The one-dimensional exponential model of H₄

Four electrons on a continuous line repel by w(r) = exp(−r/2), in atomic units. Fixed nuclei of charges 1, 1, 1 and 1 at x = −3.5, −2, 1 and 3.5 attract each with v(x) = −exp(−|x + 3.5|/2) − exp(−|x + 2|/2) − exp(−|x − 1|/2) − exp(−|x − 3.5|/2). E is the lowest singlet, and E′ the second singlet. Nuclear repulsion is not included.

Bounds, including those on v, orbital energies and Onsager's cost, are rounded outwards (lower ones down, upper ones up). Gaps and the percentage recovered come from the printed numbers.

Cutting the line at ±20 with Neumann conditions can only lower E, and v ≥ −0.001 outside. With one, two, three or four electrons out there, their repulsion dropped and the rest bounded as below, the energy is at least −3.232 − 0.001 = −3.233, −2.516 − 2 × 0.001 = −2.518, −1.428 − 3 × 0.001 = −1.431 or −4 × 0.001 = −0.004. So a lower bound for |x| < 20 holds on the whole line, up to −3.233.

At the nuclei, v(−3.5) = −1 − exp(−0.75) − exp(−2.25) − exp(−3.5) = −1.608, v(−2) = −exp(−0.75) − 1 − exp(−1.5) − exp(−2.75) = −1.759, v(1) = −exp(−2.25) − exp(−1.5) − 1 − exp(−1.25) = −1.615 and v(3.5) = −exp(−3.5) − exp(−2.75) − exp(−1.25) − 1 = −1.381. Inside the cuts, orbitals 1 to 6 have energies of at least −1.428, −1.235, −0.954, −0.727, −0.417, −0.229. Dropping w gives E ≥ −2 × 1.428 − 2 × 1.235 = −5.326.

Onsager: w is positive definite, so the four electrons with countercharges 0.8, 0.8, 0.8 and 0.8 at −3.5, −2, 1 and 3.5 have energy ≥ 0, self-terms included. In place of their repulsion, v becomes −0.2 exp(−|x + 3.5|/2) − 0.2 exp(−|x + 2|/2) − 0.2 exp(−|x − 1|/2) − 0.2 exp(−|x − 3.5|/2), at a cost of ½(4 + 0.8² + 0.8² + 0.8² + 0.8²)w(0) + 0.64w(1.5) + 0.64w(2.5) + 0.64w(3) + 0.64w(4.5) + 0.64w(5.5) + 0.64w(7) ≤ 4.037. The new levels inside the cuts give E ≥ −2 × 0.255 − 2 × 0.159 − 4.037 = −4.865, recovering 28% of w's effect (about 1.66).

A preliminary trial state gives E ≤ −3.66. Bazley's inequality w ≥ P[P(w + c)⁻¹P]⁻¹P − c holds for any projection P and shift c > 0. If P keeps the orbital products with energy under the cutoff −3.66 + 6c, all others stay at or above −3.66, and a finite matrix gives the bound. Projected singly, the pairs in the orbitals (1,1,2,2), even or odd under exchange, would trade means for harmonic means:
pair | number | ⟨w⟩ | 1/⟨1/(w + 0.02)⟩ − 0.02
(1,1) even | 1 | 0.529 | 0.365
(1,2) odd | 3 | 0.311 − 0.113 ≈ 0.198 | 0.129
(1,2) even | 1 | 0.311 + 0.113 ≈ 0.424 | 0.221
(2,2) even | 1 | 0.434 | 0.198
First order is about −5.326 + 0.529 + 3 × 0.198 + 0.424 + 0.434 ≈ −3.345. The cutoff −3.54 keeps 84 singlets and gives −3.699. The best trial state's main configurations in the first eight orbitals have these uncertified weights.
orbitals | energy | in that matrix's lowest state | in the best trial state
(1,1,2,2) | −2 × 1.428 − 2 × 1.235 = −5.326 | 0.5408 | 0.5326
(1,1,2,3) | −2 × 1.428 − 1.235 − 0.954 = −5.045 | 0.1511 | 0.1493
(1,1,2,4) | −2 × 1.428 − 1.235 − 0.727 = −4.818 | 0.1224 | 0.1262
(1,2,2,3) | −1.428 − 2 × 1.235 − 0.954 = −4.852 | 0.1047 | 0.0939
(1,2,2,5) | −1.428 − 2 × 1.235 − 0.417 = −4.315 | 0.0123 | 0.0143
(1,2,3,4) | −1.428 − 1.235 − 0.954 − 0.727 = −4.344 | 0.0140 | 0.0137
(1,1,2,6) | −2 × 1.428 − 1.235 − 0.229 = −4.320 | 0.0116 | 0.0128
all others | – | 0.0431 | 0.0572

Rayleigh–Ritz with walls at ±20 gives upper bounds, and gaps are relative to w's effect, 1.66.
c | cutoff | Neumann states | lower | upper | gap | time
0.02 | −3.54 | 84 | −3.699 | −3.664 | 2.1% | 0.14 s
0.1 | −3.06 | 212 | −3.683 | −3.667 | 0.96% | 0.20 s
0.2 | −2.46 | 602 | −3.6769 | −3.6694 | 0.45% | 0.58 s
0.3 | −1.86 | 1487 | −3.6748 | −3.6702 | 0.28% | 2.5 s
At the fixed cutoff −2.46, c = 0.01 gives −3.6817, c = 0.1 gives −3.6784, c = 0.2 gives −3.6769 and c = 0.22 gives only the omitted states' −2.46 − 6 × 0.22 = −3.78. Altogether −3.6748 ≤ E ≤ −3.6702.

The same method encloses the other state.
state | bound without w (inside the cuts) | main orbitals and weight | lower | upper | minus E
second singlet | −5.045 | (1,1,2,3), 28% | −3.3692 | −3.3622 | [0.3010, 0.3126]

Moving the four nuclei gives:
spacings | nuclear repulsion | that plus E | E′ − E
0.5, 2, 1.5 | 2.2147 | [−2.363, −2.351] | [0.3606, 0.3821]
1, 2.5, 2 | 1.6040 | [−2.4845, −2.4750] | [0.3340, 0.3555]
1.5, 3, 2.5 | 1.18153 | [−2.4933, −2.4886] | [0.3010, 0.3126]
2, 3.5, 3 | 0.8817 | [−2.4634, −2.4560] | [0.2257, 0.2482]
3, 4.5, 4 | 0.5048 | [−2.3793, −2.3767] | [0.0853, 0.0978]
So along this path the total has a local minimum between (1, 2.5, 2) and (2, 3.5, 3).